A wire network of five cells at flux 1/12 per square

1 2 3 4 5

Equal digits mark the unit squares of one cell, and thin wires follow the cells' outlines. With f = 1/12 flux quanta per square, bound the lowest eigenvalue λ of (−i d/ds − a)², where a is the vector potential along a wire and junctions are Kirchhoff. In a superconductor, λ sets the Little–Parks shift of Tc.

Bounds are rounded outwards (lower ones down, upper ones up). Percentages come from the printed bounds.

From the picture's lower left corner, the junctions are at A(1, 1), B(2, 1), C(3, 1), D(4, 1), E(1, 0), F(2, 0), G(3, 0), H(4, 0). A ring of length P whose flux is δ from an integer costs at least (2πδ/P)². Share out each wire's kinetic energy among rings:

cells enclosed | wires | P | flux | level | share | share×level ≥
1 | AE AE′ | 4 | 1/12 | π²/576 | 1/2 | 0.0085
3 | BC BF CG FG | 4 | 1/12 | π²/576 | 1/2 | 0.0085
5 | DH DH′ | 4 | 1/12 | π²/576 | 1/2 | 0.0085
1, 2 | AB AE′ BF EF | 6 | 1/6 | π²/324 | 1/2 | 0.0152
4, 5 | CD CG DH′ GH | 6 | 1/6 | π²/324 | 1/2 | 0.0152
2, 3, 4 | AB AE BC CD DH EF FG GH | 8 | 1/4 | π²/256 | 1/2 | 0.0192

No wire's shares may exceed 1 in all, and each wire collects share×level from every ring through it. The phase θ is for later.

wire | cells beside it | ℓ | θ = 2πf∫x dy | share used | cost per probability
AB | 2 | 1 | 0 | 1 | 0.0152 + 0.0192 = 0.0344
AE | 1, 2 | 1 | −π/6 | 1 | 0.0085 + 0.0192 = 0.0277
AE′ | 1 | 3 | 0 | 1 | 0.0085 + 0.0152 = 0.0237
BC | 3 | 1 | 0 | 1 | 0.0085 + 0.0192 = 0.0277
BF | 2, 3 | 1 | −π/3 | 1 | 0.0085 + 0.0152 = 0.0237
CD | 4 | 1 | 0 | 1 | 0.0152 + 0.0192 = 0.0344
CG | 3, 4 | 1 | −π/2 | 1 | 0.0085 + 0.0152 = 0.0237
DH | 4, 5 | 1 | −2π/3 | 1 | 0.0085 + 0.0192 = 0.0277
DH′ | 5 | 3 | −5π/6 | 1 | 0.0085 + 0.0152 = 0.0237
EF | 2 | 1 | 0 | 1 | 0.0152 + 0.0192 = 0.0344
FG | 3 | 1 | 0 | 1 | 0.0085 + 0.0192 = 0.0277
GH | 4 | 1 | 0 | 1 | 0.0152 + 0.0192 = 0.0344

The cheapest wire bounds the whole, so λ ≥ 0.0237, set by AE′, BF, CG and DH′. From above, London's trial state has constant modulus. If its phase winds (0, 0, 0, 0, 0) times around the cells, its loop currents 2πj obey Kirchhoff's equations, with lengths as resistances and winding − flux as the source:

4j₁ − j₂ = −1/12
−j₁ + 4j₂ − j₃ = −1/12
−j₂ + 4j₃ − j₄ = −1/12
−j₃ + 4j₄ − j₅ = −1/12
−j₄ + 4j₅ = −1/12

Thus j = (−19, −24, −25, −24, −19)/624, and Σj×(right side) = 37/2496. Times 4π², over the total length 16, this gives λ ≤ 0.03658. The windings (0, 0, 0, 0, 1) give the next-lowest value, 0.5475.

Solving on each wire gives an exact count. The levels below k² number Σ⌊kℓ/π⌋ plus the negative pivots of the Hermitian matrix with diagonal Σ cot kℓ and off-diagonals −Σexp(iθ)/sin kℓ.

Here every kℓ is below π, so only the pivots count.

k | pivots, A to H | count
0.1911 | 11.9, 13.2, 13.4, 9.82, 7.01, 7.01, 6.97, 0.00027 | 0
0.1912 | 11.9, 13.2, 13.4, 9.81, 7.00, 7.00, 6.97, −0.0029 | 1

The count gives 0.036519 ≤ λ ≤ 0.036558. The rings reach 65% of that upper bound, and London's exceeds it by 0.060%.

The three methods at this and other fields:

flux f | rings' bound, best shares | λ | London's bound | windings
1/20 | 0.00900 | 0.0131 to 0.0132 | 0.0132 | (0, 0, 0, 0, 0)
1/12 | 0.0250 | 0.036519 to 0.036558 | 0.0366 | (0, 0, 0, 0, 0)
1/10 | 0.0360 | 0.0525 to 0.0526 | 0.0527 | (0, 0, 0, 0, 0)
1/5 | 0.137 | 0.208 to 0.209 | 0.211 | (0, 0, 0, 0, 0)
3/10 | 0.176 | 0.365 to 0.366 | 0.475 | (0, 0, 0, 0, 0)
2/5 | 0.197 | 0.457 to 0.458 | 0.540 | (0, 1, 0, 1, 0)
1/2 | 0.342 | 0.516 to 0.517 | 0.558 | (0, 1, 0, 1, 0)